Bazley's bounds for two particles in a two-dimensional trap, with inverse-quartic repulsion

Two particles in ℝ² have H = ½(p₁² + p₂² + r₁² + r₂²) + V in oscillator units, with V = 80/r⁴ at distance r. E is the lowest level with relative angular momentum 5 (as for polarized fermions) and an unexcited centre of mass.

Bounds are rounded outwards (lower ones down, upper ones up); a tiny safety margin can shift even round values. Gaps come from the printed numbers.

Write the state as f(r) times the free r⁵ exp(−r²/4). On f, H = 7 + K + V, and means ⟨…⟩ have the weight r¹¹ exp(−r²/2). Here Krᵏ = k rᵏ − k(k + 10) rᵏ⁻², so Kr² = −24 + 2r². ⟨Krᵏ⟩ = 0 gives ⟨r⁻⁴⟩ = 1/80, ⟨r⁻²⟩ = 1/10, ⟨r²⟩ = 12, ⟨r⁴⟩ = 168, ⟨r⁶⟩ = 2688 and ⟨r⁸⟩ = 48384.

K has eigenfunctions f₀ = 1 and f₁ = 1 − (1/12)r², at 0 and 2, and ⟨f₁²⟩ = ⟨1 − (1/6)r² + (1/144)r⁴⟩ = 1 − 2 + 7/6 = 1/6. If P projects on the first n, Schwarz's inequality gives Bazley's V ≥ P(PV⁻¹P)⁻¹P. K plus this smaller operator is an n × n matrix with all other levels untouched, so its levels are lower bounds. V⁻¹ = r⁴/80 needs
⟨f₀|r⁴|f₀⟩ = ⟨r⁴⟩ = 168
⟨f₀|r⁴|f₁⟩ = ⟨r⁴ − (1/12)r⁶⟩ = 168 − 224 = −56
⟨f₁|r⁴|f₁⟩ = ⟨r⁴ − (1/6)r⁶ + (1/144)r⁸⟩ = 168 − 448 + 336 = 56.
Normalized, V⁻¹ ≈ [[2.100, −1.715], [−1.715, 4.200]], which is inverted before rounding.
n = 1 gives the level 80/168 ≈ 0.476 < 2, so E − 7 ≥ 0.476.
For n = 2, inverting and adding K gives [[0.7143, 0.2916], [0.2916, 2.3571]], with lowest eigenvalue 1.5357 − √(0.8214² + 0.2916²) ≈ 0.664 < 4, so E − 7 ≥ 0.664.

From above, ⟨1/r⁴ − (1/12)/r²⟩ = 1/80 − 1/120 = 1/240 and ⟨1/r⁴ − (1/6)/r² + 1/144⟩ = 1/80 − 1/60 + 1/144 = 1/360 give the Ritz matrix [[1.000, 0.816], [0.816, 3.333]], with lowest eigenvalue 2.1665 − √(1.1665² + 0.816²) ≈ 0.743. Here are the bounds on E − 7, with gaps relative to V's shift of this level, about 0.725.
n | lower | upper | gap
1 | 0.476 | 1.001 | 72%
2 | 0.664 | 0.743 | 11%
4 | 0.7210 | 0.7259 | 0.68%
8 | 0.725366 | 0.725416 | 0.0069%
16 | 0.7253906 | 0.7253996 | 0.0012%
32 | 0.725397415 | 0.725397481 | 9.1×10⁻⁶%
Inner projections and Rayleigh–Ritz on 16 powers of r, odd ones included (0.097 s), give 0.7253974745 ≤ E − 7 ≤ 0.7253974783. Altogether 7.7253974745 ≤ E ≤ 7.7253974783.